A sum of squares for two coupled anharmonic coordinates

(a) A particle in two dimensions has H = −∇² + V with V = 4x⁴ − x³y/2 + 2y⁴ − xy²/2 (ħ²/2m = 1). E₀ is its lowest energy. Enclose E₀ between a sum of squares and a Gaussian.
(b) As in (a), with V = 4x⁴ − x³y + 2y⁴ − xy²/2.

Bounds are rounded outwards (lower ones down, upper ones up). Gaps and percentages come from the rounded numbers as printed.

(a) For any real vector field W, H = ΣAᵢ†Aᵢ + U with Aᵢ = ∂ᵢ + Wᵢ and U = V + div W − |W|². So E₀ ≥ min U.

W = (3x/2, 3y/2) has div W = 3 and |W|² = 9x²/4 + 9y²/4, so
  U = 4x⁴ − x³y/2 + 2y⁴ − xy²/2 − 9x²/4 − 9y²/4 + 3
    = 4(x² − xy/16 − y²/16 − 11/32)² + (127/64)(−xy/127 + y² − 16x/127 − 155/254)² + (123/254)(xy − x/246 − 97/492)² + (461/984)(x − 301/922)² + 3171/1844
and E₀ ≥ 3171/1844 > 1.71.

W = (3x/2, y) has div W = 5/2 and |W|² = 9x²/4 + y², so
  U = 4x⁴ − x³y/2 + 2y⁴ − xy²/2 − 9x²/4 − y² + 5/2
    = 4(x² − xy/16 − y²/16 − 9/32)² + (127/64)(−xy/127 + y² − 89/254)² + (123/254)(xy − 127y/246 − 77/492)² + (119/984)(y − 11/34)² + 521/272
and E₀ ≥ 521/272 > 1.91.

W = (3x/2 − y²/6, 4y/3) has div W = 17/6 and |W|² = y⁴/36 − xy²/2 + 9x²/4 + 16y²/9, so
  U = 4x⁴ − x³y/2 + 71y⁴/36 − 9x²/4 − 16y²/9 + 17/6
    = 4(x² − xy/16 − y²/16 − 9/32)² + (1127/576)(−9xy/1127 + y² − 1105/2254)² + (2183/4508)(xy − 19/118)² + 8641/4248
and E₀ ≥ 8641/4248 > 2.03.

Upper bound. Let ψ² be Gaussian with covariance C = [[α, κ], [κ, β]] and mean (x₀, y₀), so that its kinetic energy is tr C⁻¹/4. Here ⟨V⟩ = 4x₀⁴ + 24x₀²α + 12α² − x₀³y₀/2 − 3x₀²κ/2 − 3x₀y₀α/2 − 3ακ/2 + 2y₀⁴ + 12y₀²β + 6β² − x₀y₀²/2 − x₀β/2 − y₀κ. With α = 1/4, β = 1/4, κ = 0, x₀ = 0 and y₀ = 0, E₀ ≤ (1 + 1) + (3/4 + 3/8) = 25/8 < 3.13.

So 2.03 ≤ E₀ ≤ 3.13, a gap of 36% of the zero-point energy (3.02). Numerically (uncertified) E₀ ≈ 3.017. On the same scale the lower bounds 1.71, 1.91 and 2.03 miss it by 43%, 37% and 33%, and the upper by 3.7%.

(b) W = (5x/4, 5y/4) has div W = 5/2 and |W|² = 25x²/16 + 25y²/16, so
  U = 4x⁴ − x³y + 2y⁴ − xy²/2 − 25x²/16 − 25y²/16 + 5/2
    = 4(x² − xy/8 − y²/8 − 33/128)² + (31/16)(−xy/31 + y² − 4x/31 − 233/496)² + (29/31)(xy − x/116 − 157/928)² + (217/464)(x − 63/248)² + 13885/7936
and E₀ ≥ 13885/7936 > 1.74.

Upper bound. Here ⟨V⟩ = 4x₀⁴ + 24x₀²α + 12α² − x₀³y₀ − 3x₀²κ − 3x₀y₀α − 3ακ + 2y₀⁴ + 12y₀²β + 6β² − x₀y₀²/2 − x₀β/2 − y₀κ. With α = 1/4, β = 1/4, κ = 0, x₀ = 0 and y₀ = 0, E₀ ≤ (1 + 1) + (3/4 + 3/8) = 25/8 < 3.13.

So 1.74 ≤ E₀ ≤ 3.13, a gap of 46% of the zero-point energy (3.01). Numerically (uncertified) E₀ ≈ 3.014. On the same scale the lower bound misses it by 42%, and the upper by 3.9%.